Testing a local energy checked on a grid for a linear rotor in an axial field

(a) A linear rotor has H = L² + V with V = −2 cos θ + 2 cos³θ, in units of its rotational constant. E₀ is its lowest energy. The ground state has no node, so work among functions of θ alone. Here ∇²ψ = ψ″ + ψ′ cot θ, with weight sin θ. With c = cos θ ∈ [−1, 1], V = 2c³ − 2c. Let C be the least value of Hξ/ξ at c = −1/2, 0 and 1/2, where ξ > 0 has −ξ′/ξ = (1/4 − c²) sin θ. Prove or refute the claim E₀ ≥ C.
(b) As in (a), with V = −4 cos θ + 2 cos³θ (which becomes 2c³ − 4c) and −ξ′/ξ = (1/2 − 2c²) sin θ.
(c) As in (a), with V = −6 cos θ + 2 cos³θ (which becomes 2c³ − 6c) and −ξ′/ξ = (1 − 2c) sin θ.

Bounds are rounded outwards (lower ones down, upper ones up), and in the proof C is rounded towards E₀. Gaps and percentages come from the rounded numbers as printed.

(a) The local energy is 2c³ − 2c + (5c/2 − 4c³) − (−c⁶ + 3c⁴/2 − 9c²/16 + 1/16) = c⁶ − 3c⁴/2 − 2c³ + 9c²/16 + c/2 − 1/16, with the values
  c = −1/2: 1/64 − 3/32 + 1/4 + 9/64 − 1/4 − 1/16 = 0
  c = 0: −1/16
  c = 1/2: 1/64 − 3/32 − 1/4 + 9/64 + 1/4 − 1/16 = 0
so C = −1/16 > −0.063. But as c → 1 it tends to 1 − 3/2 − 2 + 9/16 + 1/2 − 1/16 = −3/2, which is lower, so Barta's inequality with ξ does not give C.

Take ψ = 1 + c/3, so that ψ′ = −(1/3) sin θ. Averaging over the normalized measure, ⟨cⁿ⁺²⟩/⟨cⁿ⟩ = (n + 1)/(n + 3) and odd moments vanish, so ⟨c²⟩ = 1/3 and ⟨c⁴⟩ = 1/5. Then
  norm = ⟨c²/9 + 2c/3 + 1⟩ = 1/27 + 1 = 28/27
  kinetic = ⟨−c²/9 + 1/9⟩ = −1/27 + 1/9 = 2/27
  potential = ⟨2c⁵/9 + 4c⁴/3 + 16c³/9 − 4c²/3 − 2c⟩ = 4/15 − 4/9 = −8/45
and E₀ ≤ (2/27 − 8/45)/(28/27) = −1/10 = −0.1. That is less than C, so the claim is false.

A valid lower bound. For real W(θ), integrating ‖ψ′ + Wψ‖² by parts gives H = A†A + U, with A = d/dθ + W and U = V + div W − W², where div W = W′ + W cot θ. As A†A ≥ 0, E₀ ≥ inf U, and a number lies under U if the difference can be written with no negative term. With W = (bc² + a) sin θ, U = b²c⁶ + (2ab − b²)c⁴ + (4b + 2)c³ + (a² − 2ab)c² + (2a − 2b − 2)c − a², and inf U is largest near a = 0.405 and b = −0.496. For W = (2/5 − 12c²/25) sin θ,
  div W = 44c/25 − 48c³/25 and W² = −144c⁶/625 + 384c⁴/625 − 68c²/125 + 4/25
  U = 144c⁶/625 − 384c⁴/625 + 2c³/25 + 68c²/125 − 6c/25 − 4/25
  U + 1/5 = (c − 1/4)²[(1 − c)[(1 − c)[(c + 1)(144c/625 + 216/625) + 3/625] + 11/125] + 349/10000] + (199c/20000 + 1667/160000) ≥ 0
so E₀ ≥ −1/5 = −0.2.

So −0.200 ≤ E₀ ≤ −0.100, a gap of 15% of the zero-point energy (0.661). Numerically (uncertified) E₀ ≈ −0.1090. On the same scale the lower bound misses it by 14%, and the upper by 1.4%. C = −0.0625 lies above the numerical E₀ by 7.0% of that scale.

(b) The local energy is 2c³ − 4c + (5c − 8c³) − (−4c⁶ + 6c⁴ − 9c²/4 + 1/4) = 4c⁶ − 6c⁴ − 6c³ + 9c²/4 + c − 1/4, with the values
  c = −1/2: 1/16 − 3/8 + 3/4 + 9/16 − 1/2 − 1/4 = 1/4
  c = 0: −1/4
  c = 1/2: 1/16 − 3/8 − 3/4 + 9/16 + 1/2 − 1/4 = −1/4
so C = −1/4 = −0.25. But as c → 1 it tends to 4 − 6 − 6 + 9/4 + 1 − 1/4 = −5, which is lower, so Barta's inequality with ξ does not give C.

Take ψ = 1 + c, so that ψ′ = −sin θ. Averaging over the normalized measure, ⟨cⁿ⁺²⟩/⟨cⁿ⟩ = (n + 1)/(n + 3) and odd moments vanish, so ⟨c²⟩ = 1/3 and ⟨c⁴⟩ = 1/5. Then
  norm = ⟨c² + 2c + 1⟩ = 1/3 + 1 = 4/3
  kinetic = ⟨−c² + 1⟩ = −1/3 + 1 = 2/3
  potential = ⟨2c⁵ + 4c⁴ − 2c³ − 8c² − 4c⟩ = 4/5 − 8/3 = −28/15
and E₀ ≤ (2/3 − 28/15)/(4/3) = −9/10 = −0.9. That is less than C, so the claim is false.

A valid lower bound. With W = (bc² + a) sin θ, U = b²c⁶ + (2ab − b²)c⁴ + (4b + 2)c³ + (a² − 2ab)c² + (2a − 2b − 4)c − a², and inf U is largest near a = 0.942 and b = −0.484. For W = (19/20 − c²/2) sin θ,
  div W = 29c/10 − 2c³ and W² = −c⁶/4 + 6c⁴/5 − 741c²/400 + 361/400
  U = c⁶/4 − 6c⁴/5 + 741c²/400 − 11c/10 − 361/400
  U + 11/10 = (1 − c)[(c − 1/3)²[(c + 1)[(1 − c)(c/4 + 5/12) + 9/20] + 161/270] + (3397/97200 − 161c/32400)] ≥ 0
so E₀ ≥ −11/10 = −1.1.

So −1.100 ≤ E₀ ≤ −0.900, a gap of 16% of the zero-point energy (1.22). Numerically (uncertified) E₀ ≈ −0.9533. On the same scale the lower bound misses it by 12%, and the upper by 4.4%. C = −0.25 lies above the numerical E₀ by 58% of that scale.

(c) The local energy is 2c³ − 6c + (−6c² + 2c + 2) − (−4c⁴ + 4c³ + 3c² − 4c + 1) = 4c⁴ − 2c³ − 9c² + 1, with the values
  c = −1/2: 1/4 + 1/4 − 9/4 + 1 = −3/4
  c = 0: 1
  c = 1/2: 1/4 − 1/4 − 9/4 + 1 = −5/4
so C = −5/4 = −1.25. But as c → 1 it tends to 4 − 2 − 9 + 1 = −6, which is lower, so Barta's inequality with ξ does not give C.

Take ψ = 1 + c, so that ψ′ = −sin θ. Averaging over the normalized measure, ⟨cⁿ⁺²⟩/⟨cⁿ⟩ = (n + 1)/(n + 3) and odd moments vanish, so ⟨c²⟩ = 1/3 and ⟨c⁴⟩ = 1/5. Then
  norm = ⟨c² + 2c + 1⟩ = 1/3 + 1 = 4/3
  kinetic = ⟨−c² + 1⟩ = −1/3 + 1 = 2/3
  potential = ⟨2c⁵ + 4c⁴ − 4c³ − 12c² − 6c⟩ = 4/5 − 4 = −16/5
and E₀ ≤ (2/3 − 16/5)/(4/3) = −19/10 = −1.9. That is less than C, so the claim is false.

A valid lower bound. With W = a sin θ, U = 2c³ + a²c² + (2a − 6)c − a², and inf U is largest near a = 1.07. For W = sin θ,
  div W = 2c and W² = 1 − c²
  U = 2c³ + c² − 4c − 1
  U + 71/27 = 2c³ + c² − 4c + 44/27 = (c − 2/3)²(2c + 11/3) ≥ 0
so E₀ ≥ −71/27 > −2.63.

So −2.63 ≤ E₀ ≤ −1.90, a gap of 40% of the zero-point energy (1.84). Numerically (uncertified) E₀ ≈ −2.161. On the same scale the lower bound misses it by 25%, and the upper by 14%. C = −1.25 lies above the numerical E₀ by 50% of that scale.